Going beyond T2′ by ruling out fractions of an electron

Example 1: the nitrite ion with its O1–N and N–O3 bonds stretched to 2.25 Å, in 6-31G

The nitrite ion (NO₂⁻, SMILES O=N[O-], with its heavy atoms numbered from the left), with its O1–N and N–O3 bonds stretched from 1.27 to 2.25 Å. Its nuclei are fixed at these points, in Å:
O1 0 −1.921 0.356
N 0 0 −0.814
O3 0 1.921 0.356
We keep 18 electrons in 24 localized RHF/6-31G orbitals, and freeze 6 core electrons. They are 9 filled, 3 empty valence and 12 outer.

H is the Hamiltonian in these orbitals, defined by its integrals rounded to doubles, and E₀ is its lowest singlet energy, in this finite basis and not the continuum. Energies are in millihartree, measured from the Hartree–Fock energy, rounded to −203.63008 hartree. Hartree–Fock means the solution that our iterations reach, which need not be the lowest. Bounds are proved, rounding errors included, and other numbers are only computed. The bounds are rounded outwards, and the windows between them come from the printed numbers, as do percentages. A solve can stop short of its optimum, usually by under 0.1 millihartree, so two solves of the same program can differ slightly.

A lower bound L comes from a semidefinite program that writes H − L as a sum of squares, plus terms that vanish at this electron number and spin. The P, Q and G conditions supply the squares O†O in which O is a sum of terms a_p a_q (P), of terms a†_p a†_q (Q), or of terms a†_p a_q and a constant (G). The T2′ condition supplies (C + u)†(C + u) + (C + v)(C + v)†, whose three-body parts cancel. Here C is a sum of cubic terms a†_p a_q a_r, and u and v are sums of single annihilators. We use the doublet part of T2′, in which C has spin ½ and is a sum of terms E_pq a_r, where E_pq = a†_p↑ a_q↑ + a†_p↓ a_q↓. The dual program minimizes the energy over one- and two-electron density matrices that give the vanishing terms a zero mean and no allowed square a negative one. No real state need have these relaxed density matrices.

An upper bound comes from a trial state, for which we try two or more choices of orbitals and starting point, suggested by a rough solve with T2′, and keep the most promising. Apart from the bound, we compute the state's second-order perturbation correction, from a random sample of its terms if there are too many to sum. After the rough solve, each solve starts near the trial state's density matrices or from an earlier solution, so a relaxed value that hardly affects the lower bound can stay too close to the trial state's.

A selected-CI trial state of about 1 million determinants in atom-centred orbitals gives E₀ ≤ −487.9, and second-order perturbation theory would lower its energy by 9.5. P, Q and G give E₀ ≥ −661.4, so the window between the bounds is 173.5 wide. Adding T2′ gives E₀ ≥ −559.8, a window of 71.9. The rest of T2′, and the T1 condition, whose C is a sum of terms a_p a_q a_r, would together add 4.9.

To see what the relaxed density matrices of T2′ still get wrong, we recombine the orbitals into orthonormal ones that each lie on one atom. An arrow gives the neighbour that a hybrid points to. Outer orbitals lie beyond the valence shells.
number | orbital | occupation in the trial state | relaxed
1 | s(O1) | 1.99 | 1.98
2 | px(O1) | 1.05 | 1.57
3 | p(O1) | 1.98 | 1.65
4 | s(N) | 1.95 | 1.96
5 | pz(N) | 1.04 | 1.07
6 | py(N) | 0.99 | 0.99
7 | s(O3) | 1.98 | 1.98
8 | px(O3) | 1.79 | 1.55
9 | p(O3) | 1.88 | 1.67
10 | p(O1→N) | 1.15 | 1.16
11 | px(N) | 1.12 | 1.08
12 | p(O3→N) | 0.94 | 1.16
13–16 | outer(O1) | 0.04 | 0.06
17–20 | outer(N) | 0.04 | 0.05
21–24 | outer(O3) | 0.06 | 0.06

The number N_A of electrons in any set A of these orbitals has integer eigenvalues, so (N_A − k)(N_A − k − 1) ≥ 0 for every integer k. If N_A has the mean k + f, with 0 ≤ f < 1, this says that its variance is at least f(1 − f). That is a condition on the two-electron density matrix, but P, Q, G and T2′ don't always imply it. Where it fails, we let X be the sum of the most violated of these operators, and bound H − μX, which lies below H for μ ≥ 0. The bound is concave in μ, and its slope is minus the relaxed mean of X. So the first slope limits the gain, and the best μ is where that mean changes sign. We round the largest possible gains up.

Each of up to four rounds tests one or more sets that hold all the orbitals of an atom or a fragment. Later rounds skip those that were far from violated, but always keep the tightest. Each round also runs a local search over all sets from 300 random starts, but we list and use the set that this finds only if it is violated by at least 0.01, and by 15% more than the others. We start at the μ whose largest possible gain is about 45% of the distance from the bound to the trial energy with its second-order correction, and choose up to five more from the results so far and the distance that is left.

Round 1.
set | mean and variance in the trial state | relaxed | relaxed variance − f(1 − f)
A1 = {1–3, 10, 13–16}, on O1 | 6.208, 0.197 | 6.424, 0.113 | 0.113 − 0.424·0.576 = −0.131
A2 = {4–6, 11, 17–20}, on N | 5.148, 0.343 | 5.153, 0.200 | 0.200 − 0.153·0.847 = 0.070
A3 = {7–9, 12, 21–24}, on O3 | 6.644, 0.268 | 6.424, 0.116 | 0.116 − 0.424·0.576 = −0.128
Take X = (N_A1 − 6)(N_A1 − 7) + (N_A3 − 6)(N_A3 − 7), whose relaxed mean is −0.259.
μ | largest possible gain | E₀ ≥ | gain | relaxed mean of N_A1, N_A3 | of X
110 | 28.5 | −540.9 | 18.9 | 6.39, 6.39 | −0.041
140 | 36.3 | −541.9 | 17.9 | 6.38, 6.39 | 0.151
130 | 33.7 | −540.9 | 18.9 | 6.39, 6.39 | 0.058
We keep μ = 110, which leaves a window of 53.0.

Round 2 still finds a violation, but its first solve doesn't converge, so we stop.

So the best try gives −540.9 ≤ E₀ ≤ −487.9, and these inequalities have closed 26% of the window that T2′ left.

Example 2: the anion H₂NOS⁻ (SMILES ON[S-]) with its O–N bond stretched to 3.15 Å, in 6-31G

The definitions and methods carry over from above, with every symbol now referring to this example.

The anion H₂NOS⁻ (SMILES ON[S-]), with its O–N bond stretched from 1.49 to 3.15 Å. Its nuclei are fixed at these points, in Å:
O −0.27 −1.072 −2.485
N 0.256 0.929 −0.11
S 0.055 0.15 1.435
H4 0.01 −1.913 −2.098
H5 −0.519 1.592 −0.213
We keep 20 electrons in 28 localized RHF/6-31G orbitals, and freeze 14 core electrons. They are 10 filled, 4 empty valence and 14 outer.

Energies are in millihartree, measured from the Hartree–Fock energy, rounded to −527.69477 hartree.

A selected-CI trial state of about 1 million determinants in natural orbitals gives E₀ ≤ −376.8, and second-order perturbation theory would lower its energy by 9.2. P, Q and G give E₀ ≥ −499.9, so the window between the bounds is 123.1 wide. Adding T2′ gives E₀ ≥ −412.8, a window of 36.0. The rest of T2′, and the T1 condition, whose C is a sum of terms a_p a_q a_r, would together add 13.2.

To see what the relaxed density matrices of T2′ still get wrong, we recombine the orbitals into orthonormal ones that each lie on one atom.
number | orbital | occupation in the trial state | relaxed
1 | s(O) | 1.98 | 1.98
2 | p(O) | 1.98 | 1.76
3 | p′(O) | 1.05 | 1.52
4 | sp(O→H4) | 1.31 | 1.27
5 | s(H4) | 0.69 | 0.73
6 | sp(N) | 1.96 | 1.95
7 | sp(N→S) | 1.12 | 1.11
8 | sp(S→N) | 0.89 | 0.90
9 | p(N) | 1.27 | 1.18
10 | p(S) | 1.65 | 1.50
11 | sp(N→H5) | 1.16 | 1.18
12 | s(H5) | 0.85 | 0.83
13 | s(S) | 1.98 | 1.97
14 | p′(S) | 1.97 | 1.96
15–18 | outer(O) | 0.05 | 0.07
19–22 | outer(N) | 0.04 | 0.04
23–26 | outer(S) | 0.05 | 0.05
27 | outer(H4) | 0.00 | 0.00
28 | outer(H5) | 0.00 | 0.00

Round 1.
set | mean and variance in the trial state | relaxed | relaxed variance − f(1 − f)
A1 = {1–5, 15–18, 27}, on O and H4 | 7.064, 0.069 | 7.320, 0.032 | 0.032 − 0.320·0.680 = −0.186
A2 = {1–4, 15–18}, on O | 6.372, 0.433 | 6.584, 0.428 | 0.428 − 0.584·0.416 = 0.185
A3 = {6, 7, 9, 11, 19–22}, on N | 5.555, 0.860 | 5.464, 0.832 | 0.832 − 0.464·0.536 = 0.583
A4 = {8, 10, 13, 14, 23–26}, on S | 6.531, 0.534 | 6.380, 0.512 | 0.512 − 0.380·0.620 = 0.276
Take X = (N_A1 − 7)(N_A1 − 8), whose relaxed mean is −0.186.
μ | largest possible gain | E₀ ≥ | gain | relaxed mean of N_A1 | of X
65 | 12.1 | −402.1 | 10.7 | 7.25 | −0.138
130 | 24.2 | −395.0 | 17.8 | 7.16 | −0.070
230 | 42.8 | −398.2 | 14.6 | 7.00 | 0.324
200 | 37.2 | −393.5 | 19.3 | 7.07 | 0.054
170 | 31.7 | −393.1 | 19.7 | 7.11 | −0.015
190 | 35.4 | −393.1 | 19.7 | 7.08 | 0.024
We keep μ = 190, which leaves a window of 16.3.

Round 2, keeping what we have subtracted so far.
set | mean and variance in the trial state | relaxed | relaxed variance − f(1 − f)
A1 | 7.064, 0.069 | 7.081, 0.099 | 0.099 − 0.081·0.919 = 0.025
A2 | 6.372, 0.433 | 6.385, 0.449 | 0.449 − 0.385·0.615 = 0.212
A4 | 6.531, 0.534 | 6.518, 0.526 | 0.526 − 0.518·0.482 = 0.276
Too little violation is left in these sets to be worth another round.

So the best try gives −393.1 ≤ E₀ ≤ −376.8, and these inequalities have closed 55% of the window that T2′ left.

Example 3: the cation CH₂NO⁺ (SMILES [CH+]=NO) with its N–O bond stretched to 2.50 Å, in 6-31G

The definitions and methods carry over from above, with every symbol now referring to this example.

The cation CH₂NO⁺ (SMILES [CH+]=NO), with its N–O bond stretched from 1.24 to 2.50 Å. Its nuclei are fixed at these points, in Å:
C −0.065 −1.744 0
N −0.072 −0.602 0
O 0.199 1.884 0
H4 −0.069 −2.809 0
H5 −0.628 2.415 0
We keep 16 electrons in 28 localized RHF/6-31G orbitals, and freeze 6 core electrons. They are 8 filled, 6 empty valence and 14 outer.

Energies are in millihartree, measured from the Hartree–Fock energy, rounded to −167.69721 hartree.

A selected-CI trial state of about 1 million determinants in localized orbitals gives E₀ ≤ −371.4, and second-order perturbation theory would lower its energy by 2.8. P, Q and G give E₀ ≥ −509.8, so the window between the bounds is 138.4 wide. Adding T2′ gives E₀ ≥ −407.3, a window of 35.9. The rest of T2′, and the T1 condition, whose C is a sum of terms a_p a_q a_r, would together add 6.7.

To see what the relaxed density matrices of T2′ still get wrong, we recombine the orbitals into orthonormal ones that each lie on one atom.
number | orbital | occupation in the trial state | relaxed
1 | sp(C→N) | 0.86 | 0.87
2 | sp(N→C) | 1.11 | 1.10
3 | px(C) | 0.82 | 0.83
4 | p(N) | 1.17 | 1.08
5 | pz(C) | 0.82 | 0.82
6 | pz(N) | 1.17 | 1.08
7 | sp(C→H4) | 1.27 | 1.26
8 | s(H4) | 0.73 | 0.74
9 | sp(N) | 1.28 | 1.55
10 | sp(O) | 1.97 | 1.97
11 | pz(O) | 1.95 | 1.55
12 | sp(O→H5) | 1.39 | 1.40
13 | s(H5) | 0.60 | 0.60
14 | p(O) | 0.78 | 1.05
15–18 | outer(C) | 0.01 | 0.02
19–22 | outer(N) | 0.03 | 0.03
23–26 | outer(O) | 0.05 | 0.04
27 | outer(H4) | 0.00 | 0.00
28 | outer(H5) | 0.00 | 0.00

Round 1.
set | mean and variance in the trial state | relaxed | relaxed variance − f(1 − f)
A1 = {10–14, 23–26, 28}, on O and H5 | 6.743, 0.204 | 6.614, 0.051 | 0.051 − 0.614·0.386 = −0.186
A2 = {1, 3, 5, 7, 15–18}, on C | 3.781, 1.183 | 3.795, 1.127 | 1.127 − 0.795·0.205 = 0.964
A3 = {2, 4, 6, 9, 19–22}, on N | 4.749, 0.967 | 4.851, 0.839 | 0.839 − 0.851·0.149 = 0.712
A4 = {10–12, 14, 23–26}, on O | 6.139, 0.515 | 6.014, 0.397 | 0.397 − 0.014·0.986 = 0.383
Take X = (N_A1 − 6)(N_A1 − 7), whose relaxed mean is −0.186.
μ | largest possible gain | E₀ ≥ | gain | relaxed mean of N_A1 | of X
80 | 14.9 | −394.9 | 12.4 | 6.67 | −0.115
160 | 29.8 | −389.9 | 17.4 | 6.73 | −0.008
180 | 33.5 | −389.9 | 17.4 | 6.74 | 0.019
We keep μ = 160, which leaves a window of 18.5.

Round 2, keeping what we have subtracted so far.
set | mean and variance in the trial state | relaxed | relaxed variance − f(1 − f)
A1 | 6.743, 0.204 | 6.729, 0.190 | 0.190 − 0.729·0.271 = −0.008
A5 = {1–8, 15, 16, 18, 20, 22, 27}, found by a search | 7.966, 0.055 | 7.895, 0.080 | 0.080 − 0.895·0.105 = −0.014
Take X = (N_A5 − 7)(N_A5 − 8), whose relaxed mean is −0.014.
μ | largest possible gain | E₀ ≥ | gain | relaxed mean of N_A5 | of X
500 | 7.0 | −21932.1 | −21542.2 | 15.99 | 71.925
200 | 2.8 | −1746.5 | −1356.6 | 13.19 | 34.112
160 | 2.3 | −662.0 | −272.1 | 11.10 | 17.711
140 | 2.0 | −463.3 | −73.4 | 8.41 | 4.181
120 | 1.7 | −418.6 | −28.7 | 7.91 | 1.206
95 | 1.4 | −399.9 | −10.0 | 7.91 | 0.421
No try gains enough to keep, so we stop.
The best μ is smaller than any of these, and could gain at most 1.4.

So the best try gives −389.9 ≤ E₀ ≤ −371.4, and these inequalities have closed 48% of the window that T2′ left.

Example 4: AsO⁺ at 3.25 Å (singlet), in 6-31G

The definitions and methods carry over from above, with every symbol now referring to this example.

AsO⁺, with its nuclei 3.25 Å apart along z. We keep 10 electrons in 21 localized RHF/6-31G orbitals, and freeze 30 core electrons. They are 5 filled, 3 empty valence and 13 outer.

Energies are in millihartree, measured from the Hartree–Fock energy, rounded to −2308.09269 hartree.

A selected-CI trial state of about 1 million determinants in localized orbitals gives E₀ ≤ −292.4, and second-order perturbation theory would lower its energy by less than 0.01. P, Q and G give E₀ ≥ −341.3, so the window between the bounds is 48.9 wide. Adding T2′ gives E₀ ≥ −305.8, a window of 13.4. The rest of T2′, and the T1 condition, whose C is a sum of terms a_p a_q a_r, would together add 1.9.

To see what the relaxed density matrices of T2′ still get wrong, we recombine the orbitals into orthonormal ones that each lie on one atom.
number | orbital | occupation in the trial state | relaxed
1 | s(As) | 1.97 | 1.96
2 | pz(As) | 0.26 | 0.74
3 | s(O) | 1.98 | 1.98
4 | px(O) | 1.05 | 1.22
5 | py(O) | 1.05 | 1.23
6 | px(As) | 0.93 | 0.77
7 | py(As) | 0.93 | 0.77
8 | pz(O) | 1.74 | 1.26
9–17 | outer(As) | 0.03 | 0.03
18–21 | outer(O) | 0.04 | 0.04

Round 1.
set | mean and variance in the trial state | relaxed | relaxed variance − f(1 − f)
A1 = {1, 2, 6, 7, 9–17}, on As | 4.127, 0.121 | 4.265, 0.052 | 0.052 − 0.265·0.735 = −0.143
Take X = (N_A1 − 4)(N_A1 − 5), whose relaxed mean is −0.143.
μ | largest possible gain | E₀ ≥ | gain | relaxed mean of N_A1 | of X
42 | 6.1 | −301.0 | 4.8 | 4.21 | −0.085
84 | 12.1 | −299.2 | 6.6 | 4.14 | 0.010
65 | 9.3 | −299.5 | 6.3 | 4.18 | −0.040
We keep μ = 84, which leaves a window of 6.8.

Round 2, keeping what we have subtracted so far.
set | mean and variance in the trial state | relaxed | relaxed variance − f(1 − f)
A1 | 4.127, 0.121 | 4.140, 0.130 | 0.130 − 0.140·0.860 = 0.010
Too little violation is left in these sets to be worth another round.

So the best try gives −299.2 ≤ E₀ ≤ −292.4, and these inequalities have closed 49% of the window that T2′ left.

Example 5: TiClO⁺ with its Ti–Cl bond stretched to 3.80 Å (singlet), in 6-31G

The definitions and methods carry over from above, with every symbol now referring to this example.

TiClO⁺, linear at the metal, with its Ti–Cl bond stretched from 2.18 to 3.80 Å. Its nuclei are fixed at these points, in Å:
Ti 0 0 −1.102
Cl 0 0 2.698
O 0 0 −2.702
We keep 16 electrons in 34 localized RHF/6-31G orbitals, and freeze 30 core electrons. They are 8 filled, 6 empty valence and 20 outer.

Energies are in millihartree, measured from the Hartree–Fock energy, rounded to −1382.18784 hartree.

A selected-CI trial state of about 1 million determinants in natural orbitals gives E₀ ≤ −447.8, and second-order perturbation theory would lower its energy by 1.1. P, Q and G give E₀ ≥ −505.9, so the window between the bounds is 58.1 wide. Adding T2′ gives E₀ ≥ −459.2, a window of 11.4. The rest of T2′, and the T1 condition, whose C is a sum of terms a_p a_q a_r, would together add 3.8.

To see what the relaxed density matrices of T2′ still get wrong, we recombine the orbitals into orthonormal ones that each lie on one atom. An arrow gives the neighbour that a hybrid points to.
number | orbital | occupation in the trial state | relaxed
1 | s(Ti) | 0.08 | 0.10
2 | p(Cl→Ti) | 1.93 | 1.89
3 | dz²(Ti→O) | 0.73 | 0.73
4 | sp(O→Ti) | 1.27 | 1.27
5 | dyz(Ti) | 0.46 | 0.48
6 | py(O) | 1.53 | 1.51
7 | dxz(Ti) | 0.46 | 0.48
8 | px(O) | 1.53 | 1.51
9 | s(Cl) | 1.99 | 1.99
10 | px(Cl) | 1.00 | 1.66
11 | py(Cl) | 1.99 | 1.47
12 | s(O) | 1.91 | 1.90
13 | dxy(Ti) | 0.95 | 0.37
14 | dx²−y²(Ti) | 0.04 | 0.52
15–26 | outer(Ti) | 0.06 | 0.06
27–30 | outer(Cl) | 0.04 | 0.05
31–34 | outer(O) | 0.04 | 0.04

Round 1.
set | mean and variance in the trial state | relaxed | relaxed variance − f(1 − f)
A1 = {2, 9–11, 27–30}, on Cl | 6.939, 0.061 | 7.048, 0.061 | 0.061 − 0.048·0.952 = 0.015
A2 = {1, 3, 5, 7, 13–26}, on Ti | 2.788, 0.686 | 2.725, 0.674 | 0.674 − 0.725·0.275 = 0.475
A3 = {4, 6, 8, 12, 31–34}, on O | 6.273, 0.635 | 6.227, 0.618 | 0.618 − 0.227·0.773 = 0.443
A4 = {5–8, 13, 14, 16, 17, 22, 23, 25, 32, 33}, found by a search | 5.000, 0.012 | 4.885, 0.027 | 0.027 − 0.885·0.115 = −0.075
Take X = (N_A4 − 4)(N_A4 − 5), whose relaxed mean is −0.075.
μ | largest possible gain | E₀ ≥ | gain | relaxed mean of N_A4 | of X
61 | 4.6 | −462.9 | −3.7 | 4.91 | 0.507
47 | 3.6 | −459.0 | 0.2 | 4.92 | 0.148
32 | 2.4 | −458.0 | 1.2 | 4.92 | 0.020
19 | 1.5 | −458.2 | 1.0 | 4.91 | −0.026
We keep μ = 32, which leaves a window of 10.2.

Round 2, keeping what we have subtracted so far.
set | mean and variance in the trial state | relaxed | relaxed variance − f(1 − f)
A1 | 6.939, 0.061 | 7.021, 0.069 | 0.069 − 0.021·0.979 = 0.048
A5 = {9–11, 16, 17, 19, 20, 27–29}, found by a search | 5.005, 0.014 | 5.114, 0.053 | 0.053 − 0.114·0.886 = −0.048
Take X = (N_A5 − 5)(N_A5 − 6), whose relaxed mean is −0.048.
μ | largest possible gain | E₀ ≥ | gain | relaxed mean of N_A5 | of X
84 | 4.1 | −665.3 | −207.3 | 9.67 | 18.421
73 | 3.6 | −487.3 | −29.3 | 7.94 | 10.316
66 | 3.2 | −461.6 | −3.6 | 5.53 | 0.857
59 | 2.9 | −458.6 | −0.6 | 5.34 | 0.245
47 | 2.3 | −457.2 | 0.8 | 5.20 | 0.061
34 | 1.7 | −457.0 | 1.0 | 5.13 | −0.006
We keep μ = 34, which leaves a window of 9.2.

Round 3, keeping what we have subtracted so far.
set | mean and variance in the trial state | relaxed | relaxed variance − f(1 − f)
A1 | 6.939, 0.061 | 7.009, 0.069 | 0.069 − 0.009·0.991 = 0.060
A6 = {1, 2, 9–11, 15, 18–21, 27–30}, found by a search | 7.063, 0.081 | 7.142, 0.095 | 0.095 − 0.142·0.858 = −0.027
Take X = (N_A6 − 7)(N_A6 − 8), whose relaxed mean is −0.027.
μ | largest possible gain | E₀ ≥ | gain | relaxed mean of N_A6 | of X
130 | 3.6 | −625.9 | −168.9 | 10.84 | 14.203
120 | 3.3 | −523.8 | −66.8 | 9.03 | 6.312
110 | 3.0 | −488.5 | −31.5 | 7.76 | 2.070
94 | 2.6 | −468.4 | −11.4 | 7.20 | 0.721
75 | 2.1 | −460.3 | −3.3 | 7.07 | 0.216
53 | 1.5 | −457.6 | −0.6 | 7.08 | 0.072
No try gains enough to keep, so we stop.
The best μ is smaller than any of these, and could gain at most 1.5.

So the best try gives E₀ ≥ −457.0, and these inequalities have closed 19% of the window that T2′ left. Using T1 and the rest of T2′ instead does better, and gives −455.4 ≤ E₀ ≤ −447.8. We haven't combined the two.

Example 6: the cation C₂H₂NO₂⁺ (SMILES [CH2+]OOC#N) with its O2–O3 bond stretched to 2.35 Å, in the valence orbitals of 6-31G

The definitions and methods carry over from above, with every symbol now referring to this example.

The cation C₂H₂NO₂⁺ (SMILES [CH2+]OOC#N, with its heavy atoms numbered from the left), with its O2–O3 bond stretched from 1.45 to 2.35 Å. Its nuclei are fixed at these points, in Å:
C1 −0.34 −2.496 0
O2 −0.763 −1.351 0
O3 0.798 0.406 0
C4 0.333 1.608 0
N 0.022 2.707 0
H6 0.721 −2.781 0
H7 −1.11 −3.282 0
We keep 26 electrons in 22 localized RHF/6-31G valence orbitals, freeze 10 core electrons and leave out everything beyond the span of the intrinsic atomic orbitals (built on a minimal ANO-RCC basis). They are 13 filled and 9 empty valence.

Energies are in millihartree, measured from the Hartree–Fock energy, rounded to −280.35856 hartree.

A selected-CI trial state of about 1 million determinants in natural orbitals gives E₀ ≤ −391.2, and second-order perturbation theory would lower its energy by 2.8. P, Q and G give E₀ ≥ −556.1, so the window between the bounds is 164.9 wide. Adding T2′ gives E₀ ≥ −428.0, a window of 36.8. The rest of T2′, and the T1 condition, whose C is a sum of terms a_p a_q a_r, would together add 6.1.

To see what the relaxed density matrices of T2′ still get wrong, we recombine the orbitals into orthonormal ones that each lie on one atom. An arrow gives the neighbour that a hybrid points to.
number | orbital | occupation in the trial state | relaxed
1 | sp(C1→O2) | 0.73 | 0.74
2 | sp(O2→C1) | 1.27 | 1.26
3 | pz(C1) | 0.58 | 0.66
4 | pz(O2) | 1.42 | 1.36
5 | sp(C1→H6) | 1.22 | 1.20
6 | s(H6) | 0.75 | 0.78
7 | sp(C1→H7) | 1.19 | 1.18
8 | s(H7) | 0.75 | 0.78
9 | sp(O2) | 1.98 | 1.98
10 | p(O2) | 1.27 | 1.42
11 | sp(O3) | 1.98 | 1.98
12 | pz(O3) | 1.84 | 1.61
13 | sp(O3→C4) | 1.19 | 1.19
14 | sp(C4→O3) | 0.84 | 0.84
15 | p(O3) | 1.11 | 1.24
16 | p(C4) | 0.96 | 0.94
17 | p(N) | 0.80 | 0.87
18 | sp(C4→N) | 0.94 | 0.93
19 | sp(N→C4) | 1.08 | 1.08
20 | pz(C4) | 0.96 | 0.94
21 | pz(N) | 1.20 | 1.06
22 | sp(N) | 1.96 | 1.96

Round 1.
set | mean and variance in the trial state | relaxed | relaxed variance − f(1 − f)
A1 = {11–22}, on O3, C4 and N | 14.835, 0.149 | 14.631, 0.041 | 0.041 − 0.631·0.369 = −0.192
A2 = {1, 3, 5, 7}, on C1 | 3.725, 1.247 | 3.777, 1.218 | 1.218 − 0.777·0.223 = 1.045
A3 = {2, 4, 9, 10}, on O2 | 5.944, 0.704 | 6.031, 0.656 | 0.656 − 0.031·0.969 = 0.626
A4 = {11–13, 15}, on O3 | 6.111, 0.622 | 6.016, 0.569 | 0.569 − 0.016·0.984 = 0.553
A5 = {14, 16, 18, 20}, on C4 | 3.691, 1.272 | 3.649, 1.214 | 1.214 − 0.649·0.351 = 0.986
Take X = (N_A1 − 14)(N_A1 − 15), whose relaxed mean is −0.192.
μ | largest possible gain | E₀ ≥ | gain | relaxed mean of N_A1 | of X
79 | 15.2 | −414.4 | 13.6 | 14.69 | −0.143
160 | 30.8 | −407.1 | 20.9 | 14.81 | −0.018
190 | 36.5 | −407.4 | 20.6 | 14.85 | 0.038
We keep μ = 160, which leaves a window of 15.9.

Round 2, keeping what we have subtracted so far.
set | mean and variance in the trial state | relaxed | relaxed variance − f(1 − f)
A1 | 14.835, 0.149 | 14.805, 0.139 | 0.139 − 0.805·0.195 = −0.018
Take X = (N_A1 − 14)(N_A1 − 15), whose relaxed mean is −0.018.
μ | largest possible gain | E₀ ≥ | gain | relaxed mean of N_A1 | of X
330 | 6.0 | −9413.7 | −9006.6 | 23.99 | 89.891
230 | 4.2 | −2012.0 | −1604.9 | 21.93 | 55.850
200 | 3.6 | −617.6 | −210.5 | 15.61 | 9.949
180 | 3.3 | −527.4 | −120.3 | 15.72 | 2.731
140 | 2.6 | −448.2 | −41.1 | 15.55 | 1.383
110 | 2.0 | −420.8 | −13.7 | 15.15 | 0.499
No try gains enough to keep, so we stop.
The best μ is smaller than any of these, and could gain at most 2.0.

So the best try gives −407.1 ≤ E₀ ≤ −391.2, and these inequalities have closed 57% of the window that T2′ left.